Vibrational levels v = 0 to 5 of ²⁶Mg¹⁹F

The ²Σ⁺ state of ²⁶Mg¹⁹F, not rotating and with electron spin ignored, is modelled in cm⁻¹ on the whole line by

H = −3.933 d²/dx² + V, V = 30370y² − 1700y³ + 4600y⁴ − 600y⁵, y = 1 − e⁻ˣ < 1.

Here x = 1.6(r − 1.765) for a bond length r in Å, and the reduced mass 10.974 u gives the kinetic coefficient K = 3.933. V was fitted to CCSD(T)/def2-TZVPP energies from 1.54 to 2.18 Å (rms error 6 cm⁻¹ about its unrounded minimum) and made to keep a single well outside that range; the rounded numbers define H.

Enclose the eigenvalues E₀ < … < E₅. Could a single Morse curve have these 6 levels? All claims are about this model, not about experiment.

Bounds, including derived ones and any figure marked "at least", are rounded outwards (lower ones down, upper ones up). Unless stated otherwise, widths and differences come from the printed numbers.

A lower bound on E₅ from a trial function needs one on E₆ first. The Morse curve M = 30700(y − 0.0016)² − 15 lies under V, since V − M ≈ 14.92 + 98.24y − 330y² − 1700y³ + 4600y⁴ − 600y⁵ is never negative for y ≤ 1 (Sturm's theorem). Its levels, 693.8502(v + ½) − 3.933(v + ½)² − 15, are lower bounds by the min–max principle: E₀ ≥ 330.9, E₁ ≥ 1016.9, E₂ ≥ 1695.0, E₃ ≥ 2365.2, E₄ ≥ 3027.6, E₅ ≥ 3682.2 and E₆ ≥ 4328.8.

As trial functions take φ_v = exp(−(87.9 − v)x − 88.6e⁻ˣ) L_v^(175.8 − 2v)(177.2e⁻ˣ), with L a Laguerre polynomial. They are the eigenfunctions of a Morse curve close to 30874(y − 0.00226)², and their mean energies ε and variances σ² are rational. Kato's inequalities, ε − σ²/(β − ε) ≤ E_v ≤ ε + σ²/(ε − α) for E_(v−1) ≤ α < ε < β ≤ E_(v+1), pass each level's best bound so far to its neighbour. Going down, the first step is 3698.639 − 327.0/(4328.8 − 3698.639) for E₅. Going up from E₀ ≤ 345.11, the first step is 1029.437 + 153.5/684.327 for E₁.

v | ε | σ² | lower | upper
0 | 345.104 | 76.07 | 344.99 | 345.11
1 | 1029.437 | 153.5 | 1029.21 | 1029.67
2 | 1706.982 | 161.2 | 1706.74 | 1707.22
3 | 2377.713 | 154.2 | 2377.48 | 2377.95
4 | 3041.607 | 189.8 | 3041.31 | 3041.90
5 | 3698.639 | 327.0 | 3698.12 | 3699.14

Lehmann's method uses all functions at once: if (H − λ)(H − 4328.8) is negative on a j-dimensional space, at least j levels lie between λ and 4328.8, and as at most 6 lie below that, E_(6−j) > λ. Take exp(−(82.9 + k)x − 88.6e⁻ˣ) for k = 0, …, N − 1, which span φ₀ to φ₅ at N = 6. With Ritz values from above, the widths, in parts per million of the fundamental (684.4 cm⁻¹), are as follows. The first row is the table above, and the others are taken before rounding. Only the first row's time includes optimizing the exponents.

functions | E₀ | E₁ | E₂ | E₃ | E₄ | E₅ | time
one each | 180 | 670 | 700 | 690 | 860 | 1500 | 500 ms
N = 6 | 0.036 | 1.3 | 15 | 56 | 170 | 680 | 7 ms
N = 10 | <0.001 | <0.001 | <0.001 | 0.0067 | 0.062 | 3.2 | 10 ms
N = 14 | <0.001 | <0.001 | <0.001 | <0.001 | <0.001 | <0.001 | 10 ms

Combining the same 6 functions divides the width by 5000 for E₀, and by 2.2 for E₅. For v = 2 and 3, ε is provably below E_v (by up to 0.018), so the mean alone would have been a false upper bound. The best of these enclosures for ²⁶Mg¹⁹F, rounded outwards, are:

v | E_v | E_v − 2E_(v−1) + E_(v−2)
0 | [345.00542, 345.00543] | –
1 | [1029.41650, 1029.41651] | –
2 | [1706.99983, 1706.99984] | [−6.82777, −6.82773]
3 | [2377.72827, 2377.72828] | [−6.85491, −6.85487]
4 | [3041.57556, 3041.57557] | [−6.88117, −6.88113]
5 | [3698.51628, 3698.51629] | [−6.90659, −6.90655]

A Morse spectrum has equal second differences, so these levels are not one. Extrapolating it from the lowest three gives 10E₂ − 15E₁ + 6E₀ for v = 5. That lies in [3698.78317, 3698.78348], and is too high by at least 0.26 cm⁻¹.

Gaps and ratios use the printed bounds unless stated. Intermediate decimals and uncertified values are each rounded from full precision.